Moment hierarchy for a Kitaev–Heisenberg–Γ-type model on a 1/4-depleted square lattice, K = (−1, −1, −1, −1), J = 0.3, Γ = −0.3

Spins 1/2 with Pauli matrices σ = (X, Y, Z) sit on an infinite square lattice with 1/4 of its sites removed. Its 2D cell has twelve sites (A1 to A8, B1 to B4), and A5(0,1) is A5 shifted by (0,1) cells. Each cell's 18 bonds form four symmetry classes:
class 1, K₁ = −1: x-bonds A1–A3, A2–A5(0,1), A4–A6(1,0), A7–A8(−1,−1) (making dimers)
class 2, K₂ = −1: y-bonds A1–A2, A3–A5; z-bonds A4–A8, A6–A7 (making dimers)
class 3, K₃ = −1: x-bonds B1–B2, B3–B4 (making dimers)
class 4, K₄ = −1: y-bonds A4–B2, A6–B3, A7–B4, A8–B1; z-bonds A1–B2, A2–B1, A3–B3, A5–B4 (making three-site paths)
H = Σ K σᵞᵢσᵞⱼ + J Σ σᵢ·σⱼ + Γ Σ (σᵅᵢσᵝⱼ + σᵝᵢσᵅⱼ) counts each bond once, with J = 0.3 and Γ = −0.3. Here γ is the bond's own axis, and α and β are the other two. Bound the ground-state energy per site, e.

Bounds and proved ranges are rounded outwards (lower ends down, upper ends up). Gaps and percentages come from the printed numbers.

Let k₁, k₂, k₃, k₄ be the means of ⟨σᵞσᵞ⟩ over each class, c₁, c₂, c₃, c₄ those of ⟨σ·σ⟩ over each class and g₁, g₂, g₃, g₄ those of ⟨σᵅσᵝ + σᵝσᵅ⟩ over each class. Then e = −(1/3)k₁ − (1/3)k₂ − (1/6)k₃ − (2/3)k₄ + 0.1 c₁ + 0.1 c₂ + 0.05 c₃ + 0.2 c₄ − 0.1 g₁ − 0.1 g₂ − 0.05 g₃ − 0.2 g₄. A symmetry that permutes the bonds' axes permutes X, Y and Z with them, by a rotation that includes time reversal if the permutation is odd. One bond is diagonal in Bell states, with levels 0.1, 1.3, −0.1, −1.3. Term by term, e ≥ −(3/2) × 1.3 = −1.9500.

Any state bounds e from above. These repeat a unit along the given cell vectors, perhaps with commuting or disjoint gates on top, so that interval arithmetic can evaluate them on the infinite lattice.
optimized unit | repeated by | e ≤
24 unentangled spins | (1,1) (1,−1) | −0.7889
24 spins with 36 commuting gates exp(−iθSᶻSᶻ), one a bond, in local axes | (1,1) (1,−1) | −0.9631
two 12-site clusters | (1,1) (1,−1) | −0.9729
two 12-site clusters joined by four 4-site gates | (1,1) (1,−1) | −1.0003

The matrix ⟨P†Q⟩ over any list of operators is positive semidefinite in every state. A ground state averaged over symmetries keeps its energy, so entries can be equated under translations and 8 point operations, and many vanish or coincide by spin symmetries and time reversal. Optimizing over the remaining entries, or moments, is a semidefinite program, whose dual certificate is verified in interval arithmetic. Lists are centred on A1 and B1, with 1 included, and reach is the sum of an operator's sites' distances from the centre, in bonds. For example, with A1, A3, A2, B2 as sites 0 to 3, the matrix's real part includes
P \ Q | X₀ | X₁ | X₂ | iZ₀Y₃ | iZ₀Z₁
X₀ | 1 | k₁ | ⟨X₀X₂⟩ | ⟨Y₀Y₃⟩ | (1/2)g₁
X₁ | k₁ | 1 | ⟨X₁X₂⟩ | 0 | (1/2)g₁
X₂ | ⟨X₀X₂⟩ | ⟨X₁X₂⟩ | 1 | 0 | 0
iZ₀Y₃ | ⟨Y₀Y₃⟩ | 0 | 0 | 1 | ⟨Z₁Y₃⟩
iZ₀Z₁ | (1/2)g₁ | (1/2)g₁ | 0 | ⟨Z₁Y₃⟩ | 1

rung | operators added (how many at each centre) | moments | e ≥ | relative gap to −1.0003 | seconds
1 | X, Y, Z to reach 1 (12+12); H's own bond strings to reach 1 (15+15) | 58 | −1.1834 | 18% | <0.1
2 | X, Y, Z to reach 2 (27+24) | 178 | −1.1647 | 16% | <0.1
3 | other Pauli strings on bonds to reach 1 (12+12) | 178 | −1.1267 | 13% | <0.1
4 | products of spins two steps apart to reach 2 (72+63) | 1336 | −1.1007 | 10% | 1
5 | three-spin products to reach 2 (81+81) | 1336 | −1.0957 | 9.5% | 2
6 | H's own bond strings to reach 3 (45+45); other Pauli strings on bonds to reach 3 (36+36) | 4405 | −1.0786 | 7.8% | 18
Three-spin products live on connected triples.

Starting from rung 5's −1.0957, each group of operators is either dropped or extended by one shell, and the extensions' gains were used to choose rung 6:
operators | e ≥ if dropped | next reach (how many) | moments | e ≥ if extended
X, Y, Z | −1.0959 | not run | – | –
H's own bond strings | −1.0958 | 3 (45+45) | 2869 | −1.0889
other Pauli strings on bonds | −1.0957 | 3 (36+36) | 2526 | −1.0834
products of spins two steps apart | −1.1208 | not run | – | –
three-spin products | −1.1007 | not run | – | –
Dropping products of spins two steps apart costs most, 0.0251 or 26% of that rung's gap. Of the extensions that were run, that of other Pauli strings on bonds gains most, 0.0123 or 13% of that rung's gap. Adding other Pauli strings on bonds gained 0.038 at first, but none of that is lost by dropping them now.

Rung 6 raises the −1.9500 found by hand to −1.0786, with a separate certificate that isn't printed. So −1.0786 ≤ e ≤ −1.0003, which is 0.2114 to 0.2897 below the unentangled state's −0.7889. Diagonalizing 12 sites with periods (1,0) (0,1) gives an uncertified −1.0025. Minimizing and maximizing a mean under rung 5 and e ≤ −1.0003 bounds it too.
symmetry-averaged mean | rung 6, uncertified | best trial state | proved range
k₁ | 0.505 | 0.405 | −0.023 to 0.860
k₂ | 0.527 | 0.504 | 0.014 to 0.871
k₃ | 0.525 | 0.509 | not run
k₄ | 0.521 | 0.501 | not run
c₁ | 0.332 | 0.240 | not run
c₂ | 0.354 | 0.334 | not run
c₃ | 0.352 | 0.311 | not run
c₄ | 0.362 | 0.343 | not run
g₁ | 0.985 | 0.735 | not run
g₂ | 1.025 | 1.043 | not run
g₃ | 1.020 | 0.991 | not run
g₄ | 1.031 | 0.965 | 0.359 to 1.347

At other values of Γ, rung 5 and a state with commuting gates, its repeating unit and angles chosen afresh for each row, give these bounds, beside some of the rung's uncertified means:
Γ | e ≥ | e ≤ | relative gap | g₁ | g₂ | g₃ | g₄
−0.9 | −2.0506 | −1.7773 | 15% | 1.05 | 1.09 | 1.08 | 1.07
−0.7 | −1.7299 | −1.5047 | 15% | 1.04 | 1.08 | 1.08 | 1.07
−0.5 | −1.4111 | −1.2331 | 14% | 1.03 | 1.07 | 1.06 | 1.07
−0.1 | −0.7894 | −0.6873 | 15% | 0.96 | 0.89 | 0.87 | 1.04
0.1 | −0.7652 | −0.6494 | 18% | −0.83 | −0.43 | −0.24 | −1.00
0.5 | −1.3035 | −1.1110 | 17% | −1.13 | −0.67 | −0.36 | −1.15